Free energy of the repulsive lattice gas on the stacked trellis lattice

The infinite stacked trellis lattice has sites A and B in each cell (x,y,z). The bonds are A–A(1,0,0), A–A(0,0,1), A–B, A–B(−1,0,0), A–B(0,−1,0), B–B(1,0,0), B–B(0,0,1) and their translates, where a bare letter means cell 0. Each site holds n = 0 or 1 particles. The Boltzmann weight has a factor (1/2)^(nᵢnⱼ) for each bond. Z sums these weights on a box of N sites with free boundaries. Bound p = lim (ln Z)/N, which is −βf per site.

Bounds are rounded outwards (lower ones down, upper ones up). Gaps and percentages come from the printed numbers, unless stated otherwise.

Give the states 0, 1 independent probabilities (13/17, 4/17) on every site. By Gibbs–Bogoliubov, p is at least any state's entropy plus its mean log weight, here 0.5456 + 0.1938 ln(1/2), so p ≥ 0.4112.

Order the sites by z, then y, then x, then letter, and write the weight as a product of one factor W per site, which depends on that site and on a few earlier ones, its shield. Summing over the last site turns its W into a number R(shield), and so on backwards, so each site multiplies Z by between min R and max R. Moving a positive factor from some sites in one W to their translates in another leaves p unchanged, and can make R more even. Each site is numbered 0, and its shield 1, 2, … is the first k of its list, but always includes those before the semicolon, with which it interacts.
A: B(−1,0,0), A(−1,0,0), B(0,−1,0), A(0,0,−1); B(1,−1,0), A(1,0,−1), B(0,0,−1), B(1,0,−1), B(2,−1,0), A(2,0,−1), A(0,1,−1), B(2,0,−1)
B: A, B(−1,0,0), B(0,0,−1); B(1,0,−1), B(1,−1,0), A(1,0,−1), A(0,1,−1), B(2,−1,0), A(2,0,−1), A(1,1,−1), B(2,0,−1), B(0,1,−1)

With nothing moved, only the sites that interact with site 0 matter.
A: W = (1/2)^(n₀n₁ + n₀n₂ + n₀n₃ + n₀n₄), so R(0000) = 2, R(0001) = R(0010) = R(0100) = R(1000) = 1 + 1/2 = 3/2, R(0111) = R(1011) = R(1101) = R(1110) = 1 + 1/8 = 9/8, R(1111) = 1 + 1/16 = 17/16, and otherwise R = 5/4.
B: W = (1/2)^(n₀n₁ + n₀n₂ + n₀n₃), so R(000) = 2, R(001) = R(010) = R(100) = 1 + 1/2 = 3/2, R(011) = R(101) = R(110) = 1 + 1/4 = 5/4, R(111) = 1 + 1/8 = 9/8.
Hence 17/16 × 9/8 ≤ e^(2p) ≤ 2 × 2, and 0.089 ≤ p ≤ 0.694.

At k = 3, move factors from 2 of A to 0 of A; 4 of A to 0 of A; 3 of A to 0 of B; 1 of B to 0 of A; 2 of B to 0 of B and 3 of B to 0 of B.
A: W = (1/2)^(n₀n₁ + n₀n₂ + n₀n₃ + n₀n₄) · (13/15)^(3n₀ − n₂ − n₄) · (8/7)^n₃, so R(0000) = 1 + 0.651 = 1.651, R(0001) = R(0100) = 1.529, R(0010) = 1.515, R(0011) = R(0110) = 1.533, R(0101) = 1.548, R(0111) = 1.645, R(1000) = 1 + 0.325 = 1.325, R(1001) = R(1100) = 1.342, R(1010) = 1.329, R(1011) = R(1110) = 1.426, R(1101) = 1.440, R(1111) = 1.583.
B: W = (1/2)^(n₀n₁ + n₀n₂ + n₀n₃) · (7/8)^n₀ · (15/13)^(−2n₀ + n₁ + n₂ + n₃), so R(000) = 1 + 0.657 = 1.657, R(001) = R(010) = R(100) = 1.154 + 0.379 = 1.533, R(011) = R(101) = R(110) = 1.331 + 0.219 = 1.550, R(111) = 1.536 + 0.126 = 1.662.
Hence, rounding outwards, 1.325 × 1.533 ≤ e^(2p) ≤ 1.651 × 1.663, and 0.354 ≤ p ≤ 0.506.

Next, arbitrary moved factors are optimized for each side separately, the lower one by a local search. The upper bound is then the Markov entropy decomposition, which replaces the entropy per site by that of a site given its shield. Gaps are relative to Δ = p − 0.0866, the gain over uniformly random states, which is 0.351 at the midpoint of the best bounds.
k | shield states | p ≥ | p ≤ | gap/Δ | time
3 | 24 | 0.420 | 0.463 | 12% | 0.2 s
4 | 32 | 0.422 | 0.461 | 11% | 0.2 s
5 | 64 | 0.426 | 0.453 | 7.7% | 0.3 s
6 | 128 | 0.429 | 0.452 | 6.6% | 0.5 s
8 | 512 | 0.4341 | 0.4406 | 1.9% | 0.7 s
10 | 2,048 | 0.4349 | 0.4395 | 1.3% | 3 s
12 | 8,192 | 0.4360 | 0.4388 | 0.80% | 30 s

Adding B(1,−1,0) for A and B(1,−1,0) for B at k = 5 divides the gap by 1.4, while adding B(1,0,−1) for B at k = 4 removes 9.3% of it. The Bethe approximation, 0.4385, is not excluded by the bounds. At k = 8, the upper bound is 0.694 with nothing moved, 0.4975 with one-site factors, 0.4426 with pairs, 0.4407 with triples and 0.4406 with four-site factors, as with all factors. Leaving one site that doesn't interact with site 0 out of a k = 8 shield raises the unrounded upper bound by these shares of Δ: for A, B(1,−1,0) 1.4%, A(1,0,−1) 1.2%, B(0,0,−1) 1.2%, B(1,0,−1) 0.071%; for B, B(1,0,−1) 1.4%, B(1,−1,0) 1.3%, A(1,0,−1) 1.3%, A(0,1,−1) 1.5%, B(2,−1,0) 0.098%.

The local distribution that attains the k = 12 upper bound has, uncertified, ⟨nᵢnⱼ⟩ = 0.042 and ⟨nᵢ⟩ = 0.255, against 0.055 and 0.235 in the product state. With an added weight w^(nᵢ) for each site, w = 5/6 gives p ≤ 0.3939 and w = 6/5 gives p ≤ 0.4870. As p is convex in ln w, with slope ⟨nᵢ⟩, chords to p ≥ 0.4360 prove 0.230 ≤ ⟨nᵢ⟩ ≤ 0.280, averaged over sites.